A donor in a prolate valley and a parabolic well

The masses along x, y and z are 1, 1 and 10. In effective atomic units H = ½p_x² + ½p_y² + 0.05p_z² + 0.45z² − 1/r. Enclose E, the lowest level with L_z = m = 1 and even parity under z → −z, in the 3D continuum.

Bounds are rounded outwards (lower ones down, upper ones up). Gaps and percentages come from the printed numbers.

Without the attraction the spectrum starts at E₀ = 0.15, the zero-point energy of the well.

Lowering every inverse mass to 0.1 and dropping the harmonic term leaves a Coulomb level with n = 2, so E ≥ −1/(2·0.1·2²) ≥ −1.2500. The kinetic energy contains 0.05(p_x² + p_y² + p_z²) and 0.45(p_x² + p_y²). Each can take part of the charge, as a Coulomb problem in 3 and 2 dimensions with n ≥ 2 and 3/2. Shares in the ratio 0.4 : 2.025 give E ≥ −1/4.85 ≥ −0.2062. From above, the trial function r e^(−λr) with nℓ = 2p has ⟨H⟩ = 0.41λ² − 0.5λ + 0.675/λ², and λ = 1.3 gives E ≤ 0.4424.

To prove E ≥ ε, show that H − ε has no negative eigenvalue. For a share t of the kinetic energy, write H − ε = [t(p² + λ²)/2 − 1/r] + W. The bracket is diagonal in the Sturmians, which are Coulomb functions with the common exponent λ and ⟨1/r⟩ = 1. Its entries are tλn − 1, with n = radial nodes + ℓ + 1, so only the first few are negative. W is a sum of squares ‖Xψ‖². Projecting each Xψ on a few Sturmians can only lower it, and leaves a finite matrix (Bazley–Fox).

Take t = 0.1, λ = 2.15 and ε = −0.2312, so that W = 0.45(p_x² + p_y²) + 0.45z² + 0.000075. Drop the last term, which is positive. Let c₁ to c₈ be ψ's coefficients on (nℓ) = 2p, 3p, 4p, 4f, 5p, 5f, 6p, 6f. The bracket is nonnegative on all others, and on these it gives
  −0.57c₁² − 0.355c₂² − 0.14c₃² − 0.14c₄² + 0.075c₅² + 0.075c₆² + 0.29c₇² + 0.29c₈².
Projected on n ≤ 4, the term in p_x² + p_y² adds
  1.505(c₁ + (3/7)c₂ − (2√10/35)c₃ + 0.3794c₄ − (3√5/70)c₅ + (6√30/245)c₆)²
  + 1.659(c₂ + (√10/10)c₃ − (√15/210)c₄ − (√5/10)c₅ + (2√30/35)c₆)²
  + 1.161(c₃ − (√6/42)c₄ + (√2/2)c₅ − (2√3/21)c₆)²
  + 0.5529(c₄ + (√2/4)c₆)²
  + 0.4838(c₅)²
  + 0.4838(c₆)².
The term in z² adds
  0.1358(c₁ − (3/2)c₂ + (3√10/10)c₃ + (8√15/15)c₄ − (√5/10)c₅ − (2√30/15)c₆)²
  + 0.2377(c₂ − (3√10/5)c₃ − 1.180c₄ + (3√5/5)c₅ + 2.295c₆ − (2√35/35)c₇ − (8√15/35)c₈)².
The sum has the diagonal 1.07, 2.12, 2.21, 1.54, 1.67, 2.17, 0.317, 0.476. Eliminating c₈ down to c₁ gives the pivots 0.476, 0.307, 1.64, 1.47, 1.27, 1.28, 0.924, 0.022. With no negative pivots, E ≥ −0.2312.

Now every square is projected on n ≤ N + 1 and ℓ ≤ max ℓ + 1. The upper bound is Rayleigh–Ritz's on n ≤ N, with its own λ, and both are checked in interval arithmetic.
N | max ℓ | functions | λ | t | lower | upper | gap/binding | seconds, given λ
2 | 1 | 1 | 2.4 | 0.087 | −0.24 | 0.45 | 3.3 | 0.06
3 | 2 | 2 | 3 | 0.059 | −0.21 | 0.41 | 3.0 | 0.05
4 | 3 | 4 | 2.6 | 0.063 | −0.17 | 0.14 | 1.5 | 0.06
6 | 5 | 9 | 2.6 | 0.054 | −0.119 | 0.036 | 0.74 | 0.06
8 | 7 | 16 | 2.6 | 0.049 | −0.092 | −0.005 | 0.42 | 0.05
11 | 10 | 30 | 2.6 | 0.045 | −0.075 | −0.030 | 0.22 | 0.06
15 | 14 | 56 | 3 | 0.035 | −0.0632 | −0.0491 | 0.068 | 0.06
21 | 18 | 108 | 3 | 0.034 | −0.0600 | −0.0553 | 0.023 | 0.09
29 | 22 | 198 | 4 | 0.022 | −0.05907 | −0.0575 | 0.0075 | 0.1
41 | 28 | 378 | 5 | 0.014 | −0.058810 | −0.05848 | 0.0016 | 0.3
56 | 36 | 684 | 6 | 0.01 | −0.058766 | −0.058720 | 2.2e-4 | 1
The binding energy obeys 0.208720 ≤ E₀ − E ≤ 0.208766, and relative gaps use its lower end. The earlier lower bounds fall short of the best upper one by 571% (heaviest mass), 71% (split charge) and 83% (the worked projection).

At N = 29 and ε = −0.05907, W = 0.489(p_x² + p_y²) + 0.039|p_z − 3iz|² + 0.099z² + 0.00007. Without the term in p_x² + p_y², the bound is −4.0; without |p_z − 3iz|², the bound is −0.0606; without z², the bound is −0.076.

Keeping only the lowest angular momenta, at N = 29 and the same λ, with t searched afresh:
max ℓ | its weight in ψ at N = 56 (uncertified) | lower | upper
1 | 0.5222 | −0.25 | 0.40
3 | 0.2412 | −0.155 | 0.14
5 | 0.1183 | −0.088 | 0.035
7 | 0.0584 | −0.073 | −0.008
9 | 0.0292 | −0.0669 | −0.030

The best Ritz function's moments (uncertified), with the first trial's in brackets, are ⟨1/r⟩ ≈ 0.401 (0.650), ⟨x² + y²⟩ ≈ 12.6 (3.55), ⟨z²⟩ ≈ 0.158 (0.888), ⟨p_x² + p_y²⟩ ≈ 0.384 (1.35) and ⟨p_z²⟩ ≈ 1.59 (0.338).

Other levels, bounded the same way:
sector | level | lower | upper | level − E ≥ | ≤
m = 0, even in z | 1 | −0.88988 | −0.88985 | −0.83116 | −0.83108

Varying the coefficient of z²:
coefficient of z² | E₀ | binding at least | at most
0.072 | 0.06 | 0.19981 | 0.19982
0.288 | 0.12 | 0.20669 | 0.20683
0.45 | 0.15 | 0.20872 | 0.20877
1.152 | 0.24 | 0.2106 | 0.2126